Thermal magnetization of the spin-½ Ising ferromagnet in a tilted field on the kagome lattice at T = 4

The infinite kagome lattice has sites A, B and C in each cell (x,y). The bonds are A–B, A–B(−1,0), A–C, A–C(0,−1), B–C, B–C(1,−1) and their translates, where a bare letter means cell 0. Each site has Pauli matrices X, Y, Z, and H is the sum of −ZᵢZⱼ over bonds and −Xᵢ − Zᵢ over sites. Bound ⟨Z₁⟩, where spin 1 is on A, in any equilibrium state at temperature T = 4 that has all of H's symmetries.

Bounds are rounded outwards (lower ones down, upper ones up), unless marked "about". Gaps come from the printed numbers.

In equilibrium no local operator a can lower the free energy, which gives the energy–entropy balance ⟨a†[H,a]⟩/T ≥ ⟨a†a⟩ ln(⟨a†a⟩/⟨aa†⟩). The right side is convex, and so at least its tangent (1 + t)⟨a†a⟩ − c⟨aa†⟩ whenever c ≥ eᵗ.

Number the nearby sites 2 = B, 3 = B(−1,0), 4 = C, 5 = C(0,−1), 6 = A(1,0), 7 = C(1,−1). Then [H, X₁] = −2iY₁Z₂ − 2iY₁Z₃ − 2iY₁Z₄ − 2iY₁Z₅ − 2iY₁ and [H, Z₁] = 2iY₁, and so on. Symmetry, with complex conjugation, reduces the averages needed below to m₁ = ⟨Z₁⟩, m₂ = ⟨Z₁Z₂⟩, m₃ = ⟨X₁⟩, m₄ = ⟨Z₁Z₂Z₃⟩, m₅ = ⟨Z₁Z₂Z₄⟩, m₆ = ⟨Z₁Z₂Z₅⟩, m₇ = ⟨Z₂Z₃⟩, m₈ = ⟨Z₂Z₅⟩ and m₉ = ⟨X₁Z₂⟩. Each inequality is scaled to whole numbers.

For a lower bound:
a = X₂ + iY₂ + Z₁X₂ + iZ₁Y₂ has ⟨a†a⟩ = 4 − 4m₂, ⟨aa†⟩ = 4 + 8m₁ + 4m₂ and ⟨a†[H,a]⟩ = −16 − 24m₁ + 32m₂ + 8m₃ + 8m₄ + 8m₅ + 8m₆ − 8m₇ − 8m₈, and with t = −1/2, c = 5/8 gives −7 − 2m₁ + 25m₂ + 4m₃ + 4m₄ + 4m₅ + 4m₆ − 4m₇ − 4m₈ ≥ 0.
a = X₂ + iY₂ + Z₂ − iZ₁Y₂ has ⟨a†a⟩ = 4 − 4m₁ + 2m₂ + 2m₃ − 2m₉, ⟨aa†⟩ = 4 − 2m₂ − 2m₃ + 2m₉ and ⟨a†[H,a]⟩ = 4 − 16m₁ + 24m₂ + 6m₃ − 4m₄ − 4m₅ − 4m₆ + 4m₇ + 4m₈ − 12m₉, and with t = 1, c = 11/4 gives 8 + 8m₁ − 7m₂ − 16m₃ − 2m₄ − 2m₅ − 2m₆ + 2m₇ + 2m₈ + 13m₉ ≥ 0.
a = X₂ + iY₂ − Z₁X₂ − iZ₁Y₂ has ⟨a†a⟩ = 4 − 8m₁ + 4m₂, ⟨aa†⟩ = 4 − 4m₂ and ⟨a†[H,a]⟩ = −24m₁ + 32m₂ + 8m₃ − 8m₄ − 8m₅ − 8m₆ + 8m₇ + 8m₈ − 8m₉, and with t = 1, c = 11/4 gives 3 + 10m₁ − 11m₂ + 2m₃ − 2m₄ − 2m₅ − 2m₆ + 2m₇ + 2m₈ − 2m₉ ≥ 0.
a = X₂ + iY₂ + Z₁X₂ + iZ₁Y₂, again, with t = −1, c = 3/8 gives −5 − 6m₁ + 19m₂ + 4m₃ + 4m₄ + 4m₅ + 4m₆ − 4m₇ − 4m₈ ≥ 0.
Stationarity, ⟨[H, Y₂]⟩ = 0, gives m₁ − m₃ − 4m₉ = 0.
Added with weights 4, 7, 27, 13, 9, these make 44 + 249m₁ + m₂ + m₃ + m₉ ≥ 0. As no m exceeds 1 in size, m₁ ≥ −47/249, about −0.189.

For an upper bound:
a = X₂ − iY₂ has ⟨a†a⟩ = 2 + 2m₁, ⟨aa†⟩ = 2 − 2m₁ and ⟨a†[H,a]⟩ = 4 + 20m₁ + 16m₂ + 2m₃, and with t = 2, c = 15/2 gives 20 − 32m₁ + 8m₂ + m₃ ≥ 0.
As no m exceeds 1 in size, m₁ ≤ 29/32, about 0.906.

Imposing this for every a on k connected sites, at 12 equally spaced t up to ±1.375, with stationarity and positive density matrices on k + 1 sites, is a semidefinite program. Gaps are relative to the last interval's midpoint, 0.624.
k | shapes of k sites | unknown averages | m₁ ≥ | m₁ ≤ | gap | time
1 | 1 | 6 | −0.620 | 0.980 | 256% | 0.07 s
2 | 1 | 40 | 0.040 | 0.980 | 151% | 0.2 s
3 | 3 | 255 | 0.267 | 0.980 | 114% | 12 s
The short upper bound above beats the rows k = 2 and 3, whose grid lacks its t = 2.

At k = 3, the range is [−0.932, 0.980] without the balance inequalities, [−0.929, 0.980] with only the negative t, [0.055, 0.980] with only the positive t, and [0.240, 0.980] with four t up to ±1.125. Leaving out stationarity gives [0.224, 0.981]. At other temperatures, with the t spaced to suit, it is [0.069, 0.093] at T = 16, [0.149, 0.283] at T = 8, [−0.330, 0.980] at T = 2 and [−0.893, 0.980] at T = 1.